Contact forces on a line: energy bounds for AABB and AAABB with masses 6 : 1

Particles on a continuous line, at zero total momentum, have H = Σpᵢ²/2mᵢ − Σgᵢⱼ δ(xᵢ − xⱼ), with ħ = 1, masses m_A = 6 and m_B = 1, and couplings g_AA = 3, g_AB = 3 and g_BB = 2. Like particles are bosons. Bound the bottom E of the spectrum of AABB and AAABB, and test its stability.

Bounds given as decimals are rounded outwards (lower ones down, upper ones up), and decimal values of ε down. Percentages come from the printed numbers.

Pairs. If the kinetic energy is shared out as Σaᵢⱼpᵢⱼ², with pᵢⱼ conjugate to xᵢ − xⱼ, each attractive pair contributes at least −g²/4a. With μ the reduced mass, the naive a = 1/[2μ(N − 1)], for N particles, drops the pairs' overall motion, and Hall and Post's a = (mᵢ + mⱼ)/(2μΣm) does not. Their optimized version also mixes spectators' momenta into each pᵢⱼ (particles are numbered alphabetically). Percentages are gaps to the best upper bound, relative to its size.
For AABB, the attractive pairs AA, AB and BB get a = (1/18, 7/36, 1/3) and E ≥ −81/2 + 4 × (−81/7) − 3 = −1257/14 (95%), or a = (1/7, 7/24, 1/7) and E ≥ −63/4 + 4 × (−54/7) − 7 = −1501/28 (17%). With p₁₂ = (p₁ − p₂)/2, p₁₃ = (p₁ − p₃)/2 + (13/36)p₂ + (1/3)p₄ and p₃₄ = (p₃ − p₄)/2, the shares can be a = (0.14536, 0.27611, 0.23301), rounded down, and E ≥ −52.37 (14%).
For AAABB, the attractive pairs AA, AB and BB get a = (1/24, 7/48, 1/4) and E ≥ 3 × (−54) + 6 × (−108/7) − 4 = −1810/7 (117%), or a = (1/10, 49/240, 1/10) and E ≥ 3 × (−45/2) + 6 × (−540/49) − 10 = −14075/98 (21%). With p₁₂ = (p₁ − p₂)/2, p₁₄ = (p₁ − p₄)/2 + (4/11)(p₂ + p₃) + (15/44)p₅ and p₄₅ = (p₄ − p₅)/2, the shares can be a = (0.10149, 0.19389, 0.17733), rounded down, and E ≥ −141.8 (19%).

Orderings. Cut space into the orderings of the particles, and split each contact's g into shares y and y′ for the two orderings that meet there. In one ordering, give the particles numbers u that step up by y from left to right. Completing the squares |∂ᵢΨ + 2mᵢuᵢΨ|², with Σmu shifted to 0, absorbs those shares and leaves the energy ε = −2[Σmu² − (Σmu)²/Σm], so E ≥ min ε. One choice is y = g/2. Another is Barta's, 2mᵢuᵢ = −∂ᵢ ln ψ for ψ = exp(−Σκᵢⱼ|xᵢ − xⱼ|) with κ = μg, and then ε is ψ's local energy. Mirror images are counted together.
For AABB, κ = 9 (AA), 18/7 (AB) and 1 (BB).
ordering | ε for y = g/2 | 2mu from ψ | its ε
AABB | −283/7 | −99/7, 27/7, 29/7, 43/7 | −635/14
ABAB | −495/7 | −99/7, −1, 9, 43/7 | −599/14
ABBA | −97 | −99/7, −1, 1, 99/7 | −3365/98
BAAB | −135/4 | −43/7, −9, 9, 43/7 | −5021/98
Halving is limited by ABBA, where u = (0, 3/2, 5/2, 4) and E ≥ −2[209/2 − 28²/14] = −97 (111%). Barta's choice is limited by BAAB, and gives E ≥ −5021/98 (12%).
For AAABB, κ = 9 (AA), 18/7 (AB) and 1 (BB).
ordering | ε for y = g/2 | 2mu from ψ | its ε
AAABB | −991/10 | −162/7, −36/7, 90/7, 47/7, 61/7 | −5935/49
AABAB | −315/2 | −162/7, −36/7, 11/7, 18, 61/7 | −5539/49
AABBA | −1999/10 | −162/7, −36/7, 11/7, 25/7, 162/7 | −4855/49
ABAAB | −1215/8 | −162/7, −25/7, 0, 18, 61/7 | −5683/49
ABABA | −225 | −162/7, −25/7, 0, 25/7, 162/7 | −4999/49
BAAAB | −90 | −61/7, −18, 0, 18, 61/7 | −6367/49
Halving is limited by ABABA, where u = (0, 3/2, 3, 9/2, 6) and E ≥ −2[585/2 − 60²/20] = −225 (89%). Barta's choice is limited by BAAAB, and gives E ≥ −6367/49 (9.2%).

Best shares. Maximizing min ε, with y + y′ ≥ g at each contact, is a convex problem, whose solution is rounded here. The last column compares its multipliers with the orderings' probabilities in the best one-term trial state shown below, each rounded so that they add up to 1. For AABB:
ordering | y | ε | probability
AABB | 1.5, 1.781, 1 | −46.00 | 0.380 / 0.383
ABAB | 0.899, 1.219, 2.131 | −46.01 | 0.246 / 0.260
ABBA | 0.869, 1, 0.869 | −45.98 | 0.044 / 0.057
BAAB | 2.101, 1.5, 2.101 | −46.02 | 0.330 / 0.300
So E ≥ −46.02, and with six decimals in y, E ≥ −46.005 (0.17%, 0.06 s).
For AAABB:
ordering | y | ε | probability
AAABB | 1.5, 1.5, 2.223, 1 | −119.3 | 0.305 / 0.302
AABAB | 1.5, 1.346, 0.777, 2.568 | −119.2 | 0.166 / 0.168
AABBA | 1.5, 1.312, 1, 0.432 | −119.2 | 0.053 / 0.058
ABAAB | 0.463, 1.654, 1.5, 2.569 | −119.2 | 0.177 / 0.180
ABABA | 0.431, 1.688, 1.688, 0.431 | −119.2 | 0.029 / 0.031
BAAAB | 2.537, 1.5, 1.5, 2.537 | −119.2 | 0.270 / 0.261
So E ≥ −119.3, and with six decimals in y, E ≥ −119.20 (0.13%, 0.1 s).

Upper bounds. The state exp(−Σ c × gap between neighbours) is continuous if each rate c depends only on the two groups that the gap separates, and an ordering then has weight Π1/c, as does its mirror image.
For AABB, ψ has c = 99/7 (A|ABB), 43/7 (B|AAB), 72/7 (AA|BB) and 106/7 (AB|AB), and the weighted mean of its ε gives E ≤ −45.82. A sum of six such terms gives −45.927 (1.6 s).
For AAABB, ψ has c = 162/7 (A|AABB), 61/7 (B|AAAB), 198/7 (AA|ABB), 187/7 (AB|AAB) and 108/7 (BB|AAA), and the weighted mean of its ε gives E ≤ −118.8. Rates (24, 8.3, 29, 27, 15) give −118.97, and a sum of six such terms gives −119.04 (2.3 s).

Result. The same method bounds the fragments, whose energies are the break-up thresholds. For AABB, −46.005 ≤ E ≤ −45.927. The thresholds obey E(AAB) ≥ −26.877, E(BB) + E(AA) ≥ −14.500, E(ABB) ≥ −11.096 and E(AB) + E(AB) ≥ −7.715, so AABB is stable by at least 19. For AAABB, −119.20 ≤ E ≤ −119.04. The thresholds obey E(AAAB) ≥ −82.54, E(AAA) + E(BB) ≥ −55.00, E(AABB) ≥ −46.01 and E(AAB) + E(AB) ≥ −30.74, and the rest are no lower than the last, so AAABB is stable by at least 36.